Certified bond orders and charges of 2-pyrone in the Hubbard model

The molecule is C₅H₄O₂, with the SMILES O=C1C=CC=CO1. Its seven heavy atoms, numbered in that order, have one π orbital each, and the seven bonds are 1–2–…–7 and 2–7. The Hamiltonian is H = −t Σ hᵢⱼ + Σ εᵢnᵢ + U Σ nᵢ↑nᵢ↓, where hᵢⱼ = Σσ (c†ᵢσ cⱼσ + h.c.) hops along a bond. Here t = 1 and U = 1, so energies are in units of t. The site energy εᵢ is −1 on oxygen 1, −2.5 on oxygen 7, and 0 elsewhere.

Consider the lowest state of this finite lattice model with eight π electrons and total spin S = Sᶻ = 0, or the equal mixture if there are several. We bound its expectation values of 12 local operators X, such as h₅₆, n₇, n₂↑n₂↓ and S₅·S₆. A bond's order is ⟨hᵢⱼ⟩/2.

Bounds are rounded outwards (lower ones down, upper ones up). Ratios and percentages come from the printed numbers.

The Hückel levels are −3.258, −1.688, −1.485, −0.656, 0.567, 1.139 and 1.880, so eight free electrons close a shell below a gap of 1.223. Atom by atom, the frontier orbitals are (0.54, −0.18, −0.52, −0.16, 0.42, 0.43, −0.13) at −0.656 and (0.23, −0.36, −0.33, 0.55, 0.02, −0.56, 0.30) at 0.567. A Lanczos vector of spin 0 over 1225 determinants shows that the lowest singlet has ⟨H⟩ ≤ −11.7405, against −11.6492 for the best determinant found, a correlation energy of 0.0913. So that singlet's ⟨X⟩ lies between the least and greatest values over all moments that obey its ceiling on ⟨H⟩, make ⟨A†B⟩ a positive semidefinite matrix, and have ⟨A†Z⟩ = 0 for Z = Σnᵢ − 8 and the total Sᶻ and S⁺. They are also invariant under spin rotations. A and B run over 1, cᵢσ, nᵢ, nᵢ↑nᵢ↓, cᵢ↑cᵢ↓ and the spins Sᵢ and the families below, together with adjoints, spin-rotated images and i ↔ j.

level | added | moments | ⟨H⟩ ≥ | room under the ceiling | room/correlation energy | seconds for all X
1 | nᵢ↓cᵢ↑ on the 7 atoms | 224 | −11.7981 | 0.0576 | 63% | 1.7
2 | Sᶻᵢcⱼ↑ + S⁻ᵢcⱼ↓ on the 7 bonds | 440 | −11.7627 | 0.0222 | 24% | 4.4
3 | Sᶻᵢcₖ↑ + S⁻ᵢcₖ↓ on the 8 pairs i, k two bonds apart; nᵢcⱼ↑ on the 7 bonds; c†c and cc on all 21 pairs (the D, Q and G conditions) | 1676 | −11.7441 | 0.0036 | 3.9% | 100
4 | stationarity conditions, ⟨[H, A†B]⟩ = 0, true of any eigenstate, for A and B of the form cᵢ↑ or nᵢ↓cᵢ↑ | 1697 | −11.7436 | 0.0031 | 3.4% | 96

Each end of each interval on ⟨X⟩ has its own verified certificate.

X | free electrons | level 1 | level 2 | level 3 | level 4 | trial state
h₁₂ | 1.176 | [1.00, 1.55] | [1.12, 1.47] | [1.2324, 1.3673] | [1.2951, 1.3078] | 1.3019
h₂₃ | 1.124 | [0.77, 1.31] | [0.87, 1.22] | [0.9797, 1.1147] | [1.0404, 1.0542] | 1.0474
h₂₇ | 0.806 | [0.55, 1.07] | [0.66, 0.98] | [0.7623, 0.8871] | [0.8213, 0.8287] | 0.8253
h₃₄ | 1.445 | [1.17, 1.65] | [1.30, 1.59] | [1.4077, 1.5182] | [1.4565, 1.4717] | 1.4662
h₅₆ | 1.519 | [1.23, 1.69] | [1.35, 1.64] | [1.4548, 1.5636] | [1.5036, 1.5187] | 1.5129
h₅₆ − h₂₇ | 0.713 | [0.33, 1.01] | [0.47, 0.89] | [0.6052, 0.7658] | [0.6773, 0.6948] | 0.6876
n₂ | 0.744 | [0.65, 1.01] | [0.71, 0.94] | [0.7802, 0.8661] | [0.8200, 0.8253] | 0.8222
n₇ | 1.758 | [1.58, 1.84] | [1.637, 1.797] | [1.6887, 1.7519] | [1.7187, 1.7240] | 1.7214
n₂↑n₂↓ | 0.138 | [0.069, 0.237] | [0.097, 0.200] | [0.1262, 0.1663] | [0.1441, 0.1479] | 0.1461
n₇↑n₇↓ | 0.773 | [0.60, 0.85] | [0.658, 0.805] | [0.7062, 0.7637] | [0.7332, 0.7392] | 0.7363
S₂·S₇ | −0.061 | [−0.36, 0.36] | [−0.115, −0.031] | [−0.0829, −0.0550] | [−0.0733, −0.0638] | −0.0683
S₅·S₆ | −0.216 | [−0.53, 0.53] | [−0.339, −0.202] | [−0.2931, −0.2425] | [−0.2737, −0.2615] | −0.2673

Level 1 proves that bond 5–6 has a higher order than 2–7. Level 2 proves that atom 2 has a positive π charge. Level 3 proves that the interaction lowers ⟨S₅·S₆⟩. Subtracting level 4's intervals of h₅₆ and h₂₇ would give [0.6749, 0.6974], 1.29 times as wide as bounding the difference itself. Stationarity narrows the intervals by 66% for S₂·S₇ up to 94% for h₂₇.

A worse trial state raises the ceiling. At level 3 the interval for h₂₇ then grows like this:

ceiling raised by | room | interval | width/√room
0 | 0.0036 | [0.7623, 0.8871] | 2.1
0.004 | 0.0076 | [0.7330, 0.9154] | 2.1
0.01 | 0.0136 | [0.7012, 0.9457] | 2.1
0.05 | 0.0536 | [0.5755, 1.0613] | 2.1

From the first row to the third, the width goes as the room to the power 0.51, near the ½ expected if the least energy at fixed ⟨X⟩ is quadratic in ⟨X⟩.